Ground-state phase diagram of the hard-core lattice gas on the square lattice

The infinite square lattice consists of the integer points (x, y), with metric R² = x² + y². Each site has an occupation n = 0 or 1, and H = Σ V nᵢnⱼ − Σ μ nᵢ, counting each pair once, with couplings labelled by symmetry class. No two particles may form a pair of class 1.

class | R² | example | pairs per site
1 | 1 | (0,0) to (1,0) | 2
2 | 2 | (0,0) to (1,1) | 2
3 | 4 | (0,0) to (2,0) | 2

Bound the ground-state energy per site, E₀, for all real V₂, V₃ and μ.

With spatial averages θ = ⟨n⟩ and P = ⟨nᵢnⱼ⟩, the energy per site is E = −μθ + 2V₂P₂ + 2V₃P₃. An inequality that holds in every state of a small cluster can be averaged over all the cluster's symmetry images. That makes it a linear constraint on these moments in any configuration, periodic or not. Below, a, b, c, … are the values on a cluster's sites, in order, and brackets give the classes of their pairs.

On the pair a (0,0), b (2,0) [in class 3], L₁ = ⟨b(1−a)⟩ = θ − P₃ ≥ 0.
On the right triangle a (0,0), b (2,0), c (1,1) [ac, bc in class 2; ab in 3], the integer N = a+b−c has ⟨N⟩ = θ and ⟨N²⟩ = 3θ − 4P₂ + 2P₃, so N(N−1) ≥ 0 gives L₂ = θ − 2P₂ + P₃ ≥ 0.
On the square a (0,0), b (1,0), c (0,1), d (1,1) [ab, ac, bd, cd excluded; ad, bc in 2], N = a+b+c+d has ⟨N⟩ = 4θ and ⟨N²⟩ = 4θ + 4P₂, so (N−1)(N−2) ≥ 0 gives L₃ = 1 − 4θ + 2P₂ ≥ 0.
On the centred square a (0,−1), b (−1,0), c (0,0), d (1,0), e (0,1) [ac, bc, cd, ce excluded; ab, ad, be, de in 2; ae, bd in 3], N = a+b+c+d+e has ⟨N⟩ = 5θ and ⟨N²⟩ = 5θ + 8P₂ + 4P₃, so (N−1)(N−2) ≥ 0 gives L₄ = 1 − 5θ + 4P₂ + 2P₃ ≥ 0.

These, with the obvious P₂ ≥ 0 and P₃ ≥ 0, enclose a polytope with 6 vertices. As E is linear, its least value at a vertex bounds E₀ from below.

vertex | k with Lₖ = 0 | θ | P₂ | P₃ | E
I | 1, 2 | 0 | 0 | 0 | 0
II | 1, 2, 3 | 1/2 | 1/2 | 1/2 | (2V₂ + 2V₃ − μ)/2
III | 2, 3, 4 | 1/3 | 1/6 | 0 | (V₂ − μ)/3
IV | 1, 3 | 1/4 | 0 | 1/4 | (2V₃ − μ)/4
V | 3, 4 | 1/4 | 0 | 1/8 | (V₃ − μ)/4
VI | 4 | 1/5 | 0 | 0 | −μ/5

Periodic structures realize these:
I: the empty lattice.
II: particles only where x + y ≡ 0 mod 2 (2-site √2×√2 cell).
III: particles only where x − y ≡ 0 mod 3 (3-site cell).
IV: particles only at (0,0), with periods (2,0), (0,2) (4-site 2×2 cell).
V: particles only where 2x + y ≡ 0 mod 4 (4-site cell).
VI: particles only where 2x − y ≡ 0 mod 5 (5-site √5×√5 cell).

As all 6 are realized, the bound is always exact. A realized vertex is a ground state wherever no adjacent vertex (in brackets) is lower:
I: 2V₂ + 2V₃ ≥ μ (II), V₂ ≥ μ (III), 2V₃ ≥ μ (IV), μ ≤ 0 (VI).
II: μ ≥ 2V₂ + 2V₃ (I), μ ≥ 4V₂ + 6V₃ (III), μ ≥ 4V₂ + 2V₃ (IV).
III: μ ≥ V₂ (I), 4V₂ + 6V₃ ≥ μ (II), 3V₃ + μ ≥ 4V₂ (V), 2μ ≥ 5V₂ (VI).
IV: μ ≥ 2V₃ (I), 4V₂ + 2V₃ ≥ μ (II), V₃ ≤ 0 (V).
V: 4V₂ ≥ 3V₃ + μ (III), V₃ ≥ 0 (IV), μ ≥ 5V₃ (VI).
VI: μ ≥ 0 (I), 5V₂ ≥ 2μ (III), 5V₃ ≥ μ (V).

The last table starts from the box in which each moment has its own range, and admits the Lₖ by cluster size. It counts the region's vertices and those that a structure realizes. The searches whose results were kept took under 0.01 s, with candidate clusters and inequalities already listed.

inequalities | vertices | realized | relative volume
none | 8 | 1 | 118
up to 2 sites | 6 | 1 | 58.8
up to 3 sites | 5 | 1 | 29.4
up to 4 sites | 5 | 4 | 1.02
up to 5 sites | 6 | 6 | 1.00